Density-matrix bounds for H₂SiSH⁻ as the orbital space grows

The model geometry is Cs, with these bond lengths in Å: Si–S 2.29; Si–H1, Si–H2 1.55; S–H3 1.35. Angles: H1–Si–S 95°, H3–S–Si 97°. Dihedral: H1–Si–S–H3 134°. H(M) is the Coulomb Hamiltonian of 10 electrons in the 5 highest filled orbitals of restricted Hartree–Fock/cc-pVDZ and the first M − 5 of their MP2 natural virtual orbitals, with 12 inner orbitals (10 a′, 2 a″) kept full. This finite model is defined by its integrals in double precision, and its lower bounds say nothing about the continuum.

Orbitals (Cs labels; main atomic weights; outer means beyond the valence shells):
1 (a′): σ(S–H3); S 3p 52%, H3 1s 25%
2 (a″): mixed; H1/H2 1s 48%, Si 3p 34%
3 (a′): σ(Si–S); S 3p 60%, Si 3p 23%
4 (a″): on S; S 3p 81%, H1/H2 1s 16%
5 (a′): on Si; Si 3p 62%, Si 3s 22%
6 (a′): σ*(Si–S, S–H3); Si 3p 39%, S 3p 29%, non-valence 15%
7 (a″): σ*(Si–H); Si 3p 57%, H1/H2 1s 30%, non-valence 12%
8 (a′): partly outer
9 (a′), 10 (a″): outer S d

E(M) is its lowest singlet eigenvalue, in millihartree (mEh) from the Hartree–Fock determinant Φ, at −688.2123 hartree. How tight are the lower bounds at M = 6, 7, 8 and 10, and does a bound for one space hold in the next?

Energy bounds are rounded outwards (lower ones down, upper ones up), and the tabulated MP2, CCSD and CCSD(T) energies towards E. The gaps and percentages that follow come from the printed numbers, and are rounded up where marked ≤.

⟨H⟩ is linear in the one- and two-electron density matrices (the moments), so its minimum under conditions that every state obeys is a lower bound, here certified in interval arithmetic. The minimizing moments are called the optimum. With annihilators a, occupations n = a†a and their total N, ⟨B†B⟩ ≥ 0 for any linear combination B of monomials aa (D), a†a† (Q) or a†a (G). For aaa (T1) or a†aa (T2), the three-electron terms cancel in ⟨B†B + BB†⟩ ≥ 0. The moments are spin-invariant, and obey the sum rules ⟨X(N − 10)⟩ = ⟨XS_z⟩ = 0 for X = 1 or a†a.

The MP2 occupations of orbitals 6 to 10 are 0.022, 0.018, 0.017, 0.012, 0.012. Full CI gives the trial states Ψ, which are numerically exact.
M | determinants | totally symmetric singlet functions | distinct moments | E ≤
6 | C(6,5)² = 36 | 13 | 204 | −7.5911
7 | C(7,5)² = 441 | 104 | 353 | −16.3259
8 | C(8,5)² = 3,136 | 606 | 583 | −31.0755
10 | C(10,5)² = 63,504 | 9,772 | 1,358 | −60.99

Lower bounds, each with its gap over the correlation energy −E(M) and its seconds (– was not run):
M | DQ | DQG | DQG+T1 | DQG+T1+T2
6 | −7.5913 (≤ 0.0027%, 0.04) | −7.5912 (≤ 0.0014%, 0.08) | −7.5912 (≤ 0.0014%, 0.2) | −7.5912 (≤ 0.0014%, 0.7)
7 | −29.22 (79%, 0.1) | −17.243 (5.6%, 0.2) | −16.941 (3.8%, 0.4) | −16.3359 (0.061%, 2.5)
8 | −111.8 (260%, 0.2) | −37.16 (20%, 0.4) | −33.86 (9.0%, 0.9) | −31.1837 (0.35%, 7.9)
10 | −488 (700%, 1.0) | −80.22 (32%, 4.0) | −68.20 (12%, 7.0) | –
At M = 6 there are only two holes, for which Q is exact.

At M = 7 (moments are uncertified), the DQG optimum violates T1, for example on orbitals 2 [mixed], 3 [σ(Si–S)], 5 [on Si], 6 [σ*(Si–S, S–H3)] and 7 [σ*(Si–H)]. Take B₁ = a₅↑a₂↓a₂↑, B₂ = a₇↓a₇↑a₃↑, B₃ = a₆↓a₆↑a₅↑ and B₄ = a₇↓a₇↑a₅↑, with {B₁†, B₂} = {B₂†, B₃} = 0 (braces are anticommutators).
rounded mean of | Ψ | DQG
{B₁†, B₁} = n₂↑n₂↓n₅↑ + (1−n₂↑)(1−n₂↓)(1−n₅↑) = 1 − n₂↑ − n₂↓ − n₅↑ + n₂↑n₂↓ + n₂↑n₅↑ + n₂↓n₅↑ | 0.98985 | 0.98963
{B₂†, B₂} = n₃↑n₇↑n₇↓ + (1−n₃↑)(1−n₇↑)(1−n₇↓) | 0.00968 | 0.00971
{B₃†, B₃} = n₅↑n₆↑n₆↓ + (1−n₅↑)(1−n₆↑)(1−n₆↓) | 0.00977 | 0.00818
{B₄†, B₄} = n₅↑n₇↑n₇↓ + (1−n₅↑)(1−n₇↑)(1−n₇↓) | 0.00525 | 0.00463
{B₁†, B₃} = [n₅↑ + (1−n₅↑)]a†₂↑a†₂↓a₆↓a₆↑ = a†₂↑a†₂↓a₆↓a₆↑ | −0.00397 | 0.00058
{B₁†, B₄} = [n₅↑ + (1−n₅↑)]a†₂↑a†₂↓a₇↓a₇↑ = a†₂↑a†₂↓a₇↓a₇↑ | −0.03752 | −0.03932
{B₂†, B₄} = [n₇↑n₇↓ − (1−n₇↑)(1−n₇↓)]a†₃↑a₅↑ = −(1 − n₇↑ − n₇↓)a†₃↑a₅↑ | −0.00351 | −0.00335
{B₃†, B₄} = [n₅↑ + (1−n₅↑)]a†₆↑a†₆↓a₇↓a₇↑ = a†₆↑a†₆↓a₇↓a₇↑ | 0.00338 | 0.00452
For B = B₁ + 6B₂ − 10B₃ + 19B₄, the last column gives ⟨B†B + BB†⟩ = 0.98963 + 36×0.00971 + 100×0.00818 + 361×0.00463 − 20×0.00058 − 38×0.03932 − 228×0.00335 − 380×0.00452 = −0.15854, against 0.77954 in Ψ. Alone, this 4×4 block gives E ≥ −17.231, closing 1.3% of the gap.

At M = 7, the DQG optimum violates T2, for example on orbitals 3 [σ(Si–S)], 5 [on Si] and 7 [σ*(Si–H)]. Take B₁ = a†₃↓a₇↓a₅↑ and B₂ = a†₅↓a₇↓a₅↑.
rounded mean of | Ψ | DQG
{B₁†, B₁} = (1−n₃↓)n₅↑n₇↓ + n₃↓(1−n₅↑)(1−n₇↓) = n₃↓ − n₃↓n₅↑ − n₃↓n₇↓ + n₅↑n₇↓ | 0.0028 | 0.0024
{B₂†, B₂} = n₅↑(1−n₅↓)n₇↓ + (1−n₅↑)n₅↓(1−n₇↓) | 0.0011 | 0.0001
{B₁†, B₂} = −[n₅↑n₇↓ − (1−n₅↑)(1−n₇↓)]a†₅↓a₃↓ = (1 − n₅↑ − n₇↓)a†₅↓a₃↓ | 0.0011 | 0.0016
In the last column the cross term's size exceeds the Cauchy–Schwarz limit √(0.0024×0.0001) = 0.0005. For B = B₁ − 2B₂, ⟨B†B + BB†⟩ = 0.0024 + 4×0.0001 − 4×0.0016 = −0.0036, against 0.0028 in Ψ. Alone, this 2×2 block gives E ≥ −17.193, closing 5.5% of the gap.

At M = 8, the DQG optimum violates T1, for example on orbitals 2 [mixed], 3 [σ(Si–S)], 5 [on Si], 6 [σ*(Si–S, S–H3)], 7 [σ*(Si–H)] and 8 [partly outer]. Take B₁ = a₅↑a₃↑a₂↓, B₂ = a₈↑a₇↓a₅↑ and B₃ = a₇↓a₆↑a₅↑.
rounded mean of | Ψ | DQG
{B₁†, B₁} = n₂↓n₃↑n₅↑ + (1−n₂↓)(1−n₃↑)(1−n₅↑) = 1 − n₂↓ − n₃↑ − n₅↑ + n₂↓n₃↑ + n₂↓n₅↑ + n₃↑n₅↑ | 0.9826 | 0.9829
{B₂†, B₂} = n₅↑n₇↓n₈↑ + (1−n₅↑)(1−n₇↓)(1−n₈↑) | 0.0036 | 0.0024
{B₃†, B₃} = n₅↑n₆↑n₇↓ + (1−n₅↑)(1−n₆↑)(1−n₇↓) | 0.0016 | 0.0009
{B₁†, B₂} = [n₅↑ + (1−n₅↑)]a†₂↓a†₃↑a₈↑a₇↓ = a†₂↓a†₃↑a₈↑a₇↓ | 0.0067 | 0.0087
{B₁†, B₃} = [n₅↑ + (1−n₅↑)]a†₂↓a†₃↑a₇↓a₆↑ = a†₂↓a†₃↑a₇↓a₆↑ | 0.0183 | 0.0260
{B₂†, B₃} = −[n₅↑n₇↓ − (1−n₅↑)(1−n₇↓)]a†₈↑a₆↑ = (1 − n₅↑ − n₇↓)a†₈↑a₆↑ | −0.0012 | −0.0016
For B = B₁ − 11B₂ − 19B₃, the last column gives ⟨B†B + BB†⟩ = 0.9829 + 121×0.0024 + 361×0.0009 − 22×0.0087 − 38×0.0260 − 418×0.0016 = −0.2500, against 0.6514 in Ψ. Alone, this 3×3 block gives E ≥ −37.13, closing 0.5% of the gap.

At M = 10, the DQG optimum violates T1, for example on orbitals 2 [mixed], 3 [σ(Si–S)], 5 [on Si] and 7 [σ*(Si–H)]. Take B₁ = a₇↑a₃↑a₂↑ and B₂ = a₇↑a₅↑a₂↑.
rounded mean of | Ψ | DQG
{B₁†, B₁} = n₂↑n₃↑n₇↑ + (1−n₂↑)(1−n₃↑)(1−n₇↑) = 1 − n₂↑ − n₃↑ − n₇↑ + n₂↑n₃↑ + n₂↑n₇↑ + n₃↑n₇↑ | 0.0086 | 0.0044
{B₂†, B₂} = n₂↑n₅↑n₇↑ + (1−n₂↑)(1−n₅↑)(1−n₇↑) | 0.0033 | 0.0027
{B₁†, B₂} = [n₂↑n₇↑ − (1−n₂↑)(1−n₇↑)]a†₃↑a₅↑ = −(1 − n₂↑ − n₇↑)a†₃↑a₅↑ | −0.0023 | −0.0044
In the last column the cross term's size exceeds the Cauchy–Schwarz limit √(0.0044×0.0027) = 0.0034. For B = B₁ + B₂, ⟨B†B + BB†⟩ = 0.0044 + 0.0027 − 2×0.0044 = −0.0017, against 0.0073 in Ψ. Alone, this 2×2 block gains next to nothing.

The best bounds enclose the fall in E at each step. The last two columns name the first trial state that lies below the smaller space's lower bound.
step | at least | at most | undercuts DQG | undercuts DQ
6 → 7 | −7.5912 − (−16.3259) = 8.7347 | −7.5911 − (−16.3359) = 8.7448 | M = 7 | M = 7
7 → 8 | −16.3359 − (−31.0755) = 14.7396 | −16.3259 − (−31.1837) = 14.8578 | M = 8 | M = 8
8 → 10 | −31.1837 − (−60.99) = 29.8063 | −31.0755 − (−68.20) = 37.1245 | M = 10 | none here
So a bound does not carry over: the best one for M = 6, 7 or 8 is provably false in the next space.

Floating-point approximations, and the side of E(M) on which the bounds put them:
M | MP2 | CCSD | CCSD(T)
6 | −5.3 above | −7.5912 undecided | −7.5912 undecided
7 | −11.6 above | −16.255 above | −16.305 above
8 | −22.3 above | −30.894 above | −31.027 above
10 | −46.3 above | −60.68 above | −60.89 above
With all 34 virtual orbitals, MP2 gives −156.0.